CO₃²⁹⁺ as an irregular cluster: a two-sided bound from Temple's inequality, with the next level bounded by Sturmians

An electron moves around these fixed nuclei, with positions (x, y, z) in bohr:
  1: charge 6 at (0.01, 0.08, 0.01)
  2: charge 8 at (0, −0.04, 0.02)
  3: charge 8 at (−0.11, 0.01, −0.02)
  4: charge 8 at (0.1, 0, −0.02)
E is the ground-state energy. In atomic units, without the constant repulsion between the nuclei, H = −∇²/2 + V, where V is the sum over the nuclei of −(charge)/(distance from the nucleus). Write Δ for ∇².
A variational calculation with many Gaussians gives E ≈ −202.58 (computed). It guides the search, but the proof does not rely on it. The task is to bound E from both sides, without a basis set. Proved bounds are rounded outwards at each step, and the window comes from the printed bounds.

Let E₁ be the next level. On these states (H − E)(H − E₁) ≥ 0, as no level lies between. For a trial state with mean ⟨H⟩ < E₁ and variance σ² = ⟨H²⟩ − ⟨H⟩², that gives
  ⟨H⟩ − σ²/(E₁ − ⟨H⟩) ≤ E ≤ ⟨H⟩ (Temple's inequality).
E₁ may be replaced by a proved lower bound that is still above ⟨H⟩, but not by a variational estimate, which is too high. So first bound E₁ from below.

Let T = (k² − ∇²)/2. By the Birman–Schwinger principle, H has as many levels below −k²/2 as −kT⁻¹V has eigenvalues above k. For one nucleus of charge Z, that operator's eigenvalues are Z/n, and its eigenfunctions are the Sturmians of shell n, which are hydrogen-like orbitals that all have the exponent k. Keep the shells n ≤ N on each nucleus, and raise its other eigenvalues to Z/(N + 1). In the inner product ⟨f|T|g⟩, that gives
  −kT⁻¹V ≤ C + F,
where the number C is the sum of Z/(N + 1) over the nuclei, and F is the sum of Z(1/n − 1/(N + 1)) times the projection on each shell that is kept. F has finite rank, so its eigenvalues are those of a small matrix of the Sturmians' overlaps. These are polynomials times exponentials, such as (1 + kR) exp(−kR) for two 1s Sturmians a distance R apart. If C plus F's second largest eigenvalue on these states is at most k, then E₁ ≥ −k²/2. Here are the smallest such k, rounded up, as shells are added:
  N | size of the matrix | C | k | F's two largest eigenvalues | −k²/2, rounded down
  1 | 4 | 15.000 | 18.7 | 6.993, 3.622 | −175
  2 | 20 | 10.000 | 16.1 | 12.068, 6.066 | −130
  3 | 56 | 7.500 | 15.7 | 14.638, 8.124 | −124
At k = 15.7, the condition was verified in interval arithmetic, which proves E₁ ≥ −124.

Terms that are alike share a coefficient, and are written as sums:
  Σ is over all the nuclei
  Σ_A is over nucleus 1
  Σ_K is over the pair (1, 2), 0.12 apart
  Σ_L is over the pair (1, 4), 0.12 apart
  Σ_M is over the pair (2, 4), 0.11 apart
  Σ_N is over the pair (1, 3), 0.14 apart
  Σ_O is over the pair (2, 3), 0.13 apart
  Σ_T is over the triple (1, 2, 4)
  Σ_U is over the triple (1, 2, 3)
Inside a sum, a, b and d are the electron's distances from the first, second and third nucleus. So |∇a| = 1 and Δa = 2/a, and c = ∇a·∇b is the cosine of the angle between the directions to the two nuclei. Also r² = x² + y² + z².

Now take ψ = P, with P a combination of Slater-like functions, so that Hψ = VP − ΔP/2. The variance is the mean square of Hψ/ψ − ⟨H⟩, the deviation of the local energy. The tables of regions show where that is large, but do not steer the search. Each round scans a fixed list of functions, with exponents and constants sized from the variational calculation, skipping any that are nearly combinations of those in use. Of the candidates that do not raise ⟨H⟩ too far, it keeps the one that gives the least σ². The others shown are sampled afterwards, favouring a low σ² or ⟨H⟩ but leaving out near-ties with the one kept. These rounds are only computed, and the last state is then treated rigorously.

Using the computed E, draw an exponent at random near 0.9√(−2E), and round it. Start with equal orbitals on all the nuclei, P = Σ(exp(−17a)).
Then ⟨H⟩ ≈ −197 and σ² ≈ 5900. Temple's correction is about 5900/73 ≈ 81.

Round 1. The variance comes from these regions:
  region | probability | share of σ² | mean deviation there
  within 0.05 of nucleus 1 | 6% | 32% | 70
  within 0.05 of nucleus 2 | 7% | 12% | 5
  within 0.05 of nucleus 3 | 5% | 23% | 80
  within 0.05 of nucleus 4 | 6% | 18% | 50
  in between | 74% | 15% | −17
  over 0.2 from every nucleus | 2% | under 0.5% | 13
Some of the candidates have these Laplacians:
  f = exp(−30√(0.01 + r²)), Δf = (900r²/(0.01 + r²) + 30r²/((0.01 + r²)√(0.01 + r²)) − 90/√(0.01 + r²)) exp(−30√(0.01 + r²)).
  f = Σ_M(exp(−8.5a − 17b)), Δf = Σ_M((−17/a − 34/b + 361.25 + 289c) exp(−8.5a − 17b)).
  f = Σ_O(exp(−8.5a − 8.5b)/(a + b)), Δf = Σ_O((−17/(a(a + b)) − 17/(b(a + b)) + 144.5(1 + c)/(a + b) − 2/(a(a + b)²) − 2/(b(a + b)²) + 34(1 + c)/(a + b)² + 4(1 + c)/(a + b)³) exp(−8.5a − 8.5b)).
  f = Σ_A(exp(−17a)), Δf = Σ_A((289 − 34/a) exp(−17a)).
With the coefficients that minimize σ² for each of the 90 candidates, the results include:
  function | its coefficient | ⟨H⟩ | σ²
  exp(−30√(0.01 + r²)) | 22 | −200.44 | 1560
  Σ_M(exp(−8.5a − 17b)) | no gain (meaning under about 1%)
  Σ_T(exp(−5.7a − 5.7b − 5.7d)) | 10 | −199.03 | 734
  Σ_O(exp(−8.5a − 8.5b)/(a + b)) | no gain
  Σ_A(exp(−17a)) | −0.23 | −197.26 | 5680
Keep Σ_T(exp(−5.7a − 5.7b − 5.7d)). Rounded, P = Σ(exp(−17a)) + 10 Σ_T(exp(−5.7a − 5.7b − 5.7d)).
Then ⟨H⟩ ≈ −199.1 and σ² ≈ 730. Temple's correction is about 730/75 ≈ 9.7.

Round 2. The variance comes from these regions:
  region | probability | share of σ² | mean deviation there
  within 0.05 of nucleus 1 | 7% | 34% | 40
  within 0.05 of nucleus 2 | 7% | 7% | −16
  within 0.05 of nucleus 3 | 2% | 9% | −50
  within 0.05 of nucleus 4 | 7% | 3% | 13
  in between | 75% | 46% | −2
  over 0.2 from every nucleus | 2% | 1% | 15
Some of the candidates have these Laplacians:
  f = Σ_L((a² − b²) exp(−60a)), Δf = Σ_L((−360a + 120b²/a + 3600a² − 3600b² + 240bc) exp(−60a)).
  f = Σ_L(exp(−17a)/(0.3 + b)), Δf = Σ_L((−34/(a(0.3 + b)) + 289/(0.3 + b) − 2/(b(0.3 + b)²) + 34c/(0.3 + b)² + 2/(0.3 + b)³) exp(−17a)).
  f = Σ_O(exp(−15a − 15b)), Δf = Σ_O((−30/a − 30/b + 450 + 450c) exp(−15a − 15b)).
With the coefficients that minimize σ² for each of the 89 candidates, the results include:
  function | its coefficient | ⟨H⟩ | σ²
  Σ_U(exp(−5.7a − 5.7b − 5.7d)) | 6.3 | −201.53 | 334
  Σ_L((a² − b²) exp(−60a)) | 13 | −199.45 | 595
  Σ_L(exp(−17a)/(0.3 + b)) | −0.31 | −199.84 | 475
  Σ_O(exp(−15a − 15b)) | 5.3 | −200.31 | 499
  Σ_M(exp(−8.5a − 17b)) | no gain
Keep Σ_U(exp(−5.7a − 5.7b − 5.7d)). Rounded, P = Σ(exp(−17a)) + 7 Σ_T(exp(−5.7a − 5.7b − 5.7d)) + 6 Σ_U(exp(−5.7a − 5.7b − 5.7d)).
Then ⟨H⟩ ≈ −201.5 and σ² ≈ 330. Temple's correction is about 330/78 ≈ 4.2.

Round 3. The variance comes from these regions:
  region | probability | share of σ² | mean deviation there
  within 0.05 of nucleus 1 | 7% | 58% | 38
  within 0.05 of nucleus 2 | 8% | 11% | −17
  within 0.05 of nucleus 3 | 3% | 2% | −13
  within 0.05 of nucleus 4 | 5% | 5% | −17
  in between | 75% | 22% | −1
  over 0.2 from every nucleus | 2% | 2% | 18
Some of the candidates have these Laplacians:
  f = z exp(−17√(0.01 + r²))/(0.01 + r²), Δf = (−85z/((0.01 + r²)√(0.01 + r²)) − 10z/(0.01 + r²)² + 289r²z/(0.01 + r²)² + 85r²z/((0.01 + r²)²√(0.01 + r²)) + 8r²z/(0.01 + r²)³) exp(−17√(0.01 + r²)).
  f = x exp(−30√(0.01 + r²)), Δf = (900r²x/(0.01 + r²) + 30r²x/((0.01 + r²)√(0.01 + r²)) − 150x/√(0.01 + r²)) exp(−30√(0.01 + r²)).
  f = Σ_N(exp(−13.6a − 3.4b)), Δf = Σ_N((−27.2/a − 6.8/b + 11.56(17 + 8c)) exp(−13.6a − 3.4b)).
  f = Σ_O(exp(−17a)/(0.1 + b)), Δf = Σ_O((−34/(a(0.1 + b)) + 289/(0.1 + b) − 2/(b(0.1 + b)²) + 34c/(0.1 + b)² + 2/(0.1 + b)³) exp(−17a)).
  f = Σ_K(exp(−17a)/(0.3 + b)), Δf = Σ_K((−34/(a(0.3 + b)) + 289/(0.3 + b) − 2/(b(0.3 + b)²) + 34c/(0.3 + b)² + 2/(0.3 + b)³) exp(−17a)).
With the coefficients that minimize σ² for each of the 88 candidates, the results include:
  function | its coefficient | ⟨H⟩ | σ²
  z exp(−17√(0.01 + r²))/(0.01 + r²) | −0.11 | −201.57 | 328
  x exp(−30√(0.01 + r²)) | −51 | −201.54 | 330
  Σ_N(exp(−13.6a − 3.4b)) | −1.6 | −202.25 | 98.5
  Σ_O(exp(−17a)/(0.1 + b)) | 0.16 | −201.83 | 264
  Σ_L((a² − b²) exp(−60a)) | 13 | −201.62 | 232
  Σ_L(exp(−17a)/(0.3 + b)) | −0.34 | −202.15 | 100
  Σ_K(exp(−17a)/(0.3 + b)) | −0.34 | −202.14 | 92.1
Keep Σ_K(exp(−17a)/(0.3 + b)). Rounded, P = Σ(exp(−17a)) + 6 Σ_T(exp(−5.7a − 5.7b − 5.7d)) + 5 Σ_U(exp(−5.7a − 5.7b − 5.7d)) − 0.34 Σ_K(exp(−17a)/(0.3 + b)).
Then ⟨H⟩ ≈ −202.1 and σ² ≈ 93. Temple's correction is about 93/78 ≈ 1.2.

Round 4. The variance comes from these regions:
  region | probability | share of σ² | mean deviation there
  within 0.05 of nucleus 1 | 6% | 6% | 5
  within 0.05 of nucleus 2 | 8% | 15% | −9
  within 0.05 of nucleus 3 | 3% | 10% | 1
  within 0.05 of nucleus 4 | 5% | 3% | −4
  in between | 76% | 57% | within ±0.5
  over 0.2 from every nucleus | 2% | 9% | 19
Some of the candidates have these Laplacians:
  f = Σ_L(ab exp(−8.5a − 8.5b)), Δf = Σ_L((2a/b + 2b/a − 17a(2 + c) − 17b(2 + c) + 2c + 144.5ab(1 + c)) exp(−8.5a − 8.5b)).
  f = y exp(−17√(0.03 + r²))/(0.03 + r²), Δf = (−85y/((0.03 + r²)√(0.03 + r²)) − 10y/(0.03 + r²)² + 289r²y/(0.03 + r²)² + 85r²y/((0.03 + r²)²√(0.03 + r²)) + 8r²y/(0.03 + r²)³) exp(−17√(0.03 + r²)).
  f = Σ_M(ab exp(−8.5a − 8.5b)), Δf = Σ_M((2a/b + 2b/a − 17a(2 + c) − 17b(2 + c) + 2c + 144.5ab(1 + c)) exp(−8.5a − 8.5b)).
  f = Σ_O(a exp(−17b)), Δf = Σ_O((2/a − 34a/b + 289a − 34c) exp(−17b)).
  f = Σ_N(b exp(−17a)), Δf = Σ_N((2/b − 34b/a + 289b − 34c) exp(−17a)).
With the coefficients that minimize σ² for each of the 87 candidates, the results include:
  function | its coefficient | ⟨H⟩ | σ²
  Σ_L(ab exp(−8.5a − 8.5b)) | −24 | −202.29 | 78.6
  y exp(−17√(0.03 + r²))/(0.03 + r²) | −1.3 | −202.29 | 72.1
  Σ_M(ab exp(−8.5a − 8.5b)) | −25 | −202.27 | 76.9
  Σ_O(a exp(−17b)) | −1.9 | −202.25 | 70.0
  Σ_N(b exp(−17a)) | no gain
Keep Σ_O(a exp(−17b)). Rounded, P = Σ(exp(−17a)) + 5 Σ_T(exp(−5.7a − 5.7b − 5.7d)) + 5 Σ_U(exp(−5.7a − 5.7b − 5.7d)) − 0.34 Σ_K(exp(−17a)/(0.3 + b)) − 2 Σ_O(a exp(−17b)).
Then ⟨H⟩ ≈ −202.25 and σ² ≈ 72. Temple's correction is about 72/78 ≈ 0.92.

Round 5. The variance comes from these regions:
  region | probability | share of σ² | mean deviation there
  within 0.05 of nucleus 1 | 6% | 7% | 5
  within 0.05 of nucleus 2 | 8% | 13% | −5
  within 0.05 of nucleus 3 | 3% | 2% | −4
  within 0.05 of nucleus 4 | 5% | 8% | −4
  in between | 76% | 61% | within ±0.5
  over 0.2 from every nucleus | 2% | 9% | 18
Some of the candidates have these Laplacians:
  f = Σ_N(ab exp(−8.5a − 8.5b)), Δf = Σ_N((2a/b + 2b/a − 17a(2 + c) − 17b(2 + c) + 2c + 144.5ab(1 + c)) exp(−8.5a − 8.5b)).
  f = Σ_O(b exp(−17a)), Δf = Σ_O((2/b − 34b/a + 289b − 34c) exp(−17a)).
  f = Σ_K(exp(−30a − 30b)), Δf = Σ_K((−60/a − 60/b + 1800(1 + c)) exp(−30a − 30b)).
  f = Σ_L((a + b)² exp(−8.5a − 8.5b)), Δf = Σ_L((4(a + b)/a − 17(a + b)²/a + 4(a + b)/b − 17(a + b)²/b + 4(1 + c) − 68(1 + c)(a + b) + 144.5(1 + c)(a + b)²) exp(−8.5a − 8.5b)).
  f = Σ_K((a − b) exp(−17a)), Δf = Σ_K((2/a − 2/b − 68 + 34b/a + 289a − 289b + 34c) exp(−17a)).
With the coefficients that minimize σ² for each of the 86 candidates, the results include:
  function | its coefficient | ⟨H⟩ | σ²
  Σ_N(ab exp(−8.5a − 8.5b)) | −14 | −202.32 | 64.3
  Σ_O(b exp(−17a)) | no gain
  Σ_K(exp(−30a − 30b)) | −1.7 | −202.24 | 63.0
  Σ_L((a + b)² exp(−8.5a − 8.5b)) | −4.2 | −202.36 | 62.4
  Σ_K((a − b) exp(−17a)) | −2.9 | −202.25 | 58.1
  y exp(−17√(0.03 + r²))/(0.03 + r²) | −1.1 | −202.36 | 52.1
Keep y exp(−17√(0.03 + r²))/(0.03 + r²). Rounded, P = Σ(exp(−17a)) + 5 Σ_T(exp(−5.7a − 5.7b − 5.7d)) + 5 Σ_U(exp(−5.7a − 5.7b − 5.7d)) − 0.35 Σ_K(exp(−17a)/(0.3 + b)) − 2 Σ_O(a exp(−17b)) − y exp(−17√(0.03 + r²))/(0.03 + r²).
Then ⟨H⟩ ≈ −202.36 and σ² ≈ 54. Temple's correction is about 54/78 ≈ 0.69.
One more round still finds a gain, but only five rounds were planned, so stop here.

For the last state kept, integration with interval arithmetic on boxes, with separate bounds at the nuclei and far away, gives −202.413 ≤ ⟨H⟩ ≤ −202.316 and σ² ≤ 54.3. Temple's correction is at most 54.3/78.3 ≤ 0.694, which proves −203.107 ≤ E ≤ −202.316, a window of 0.79.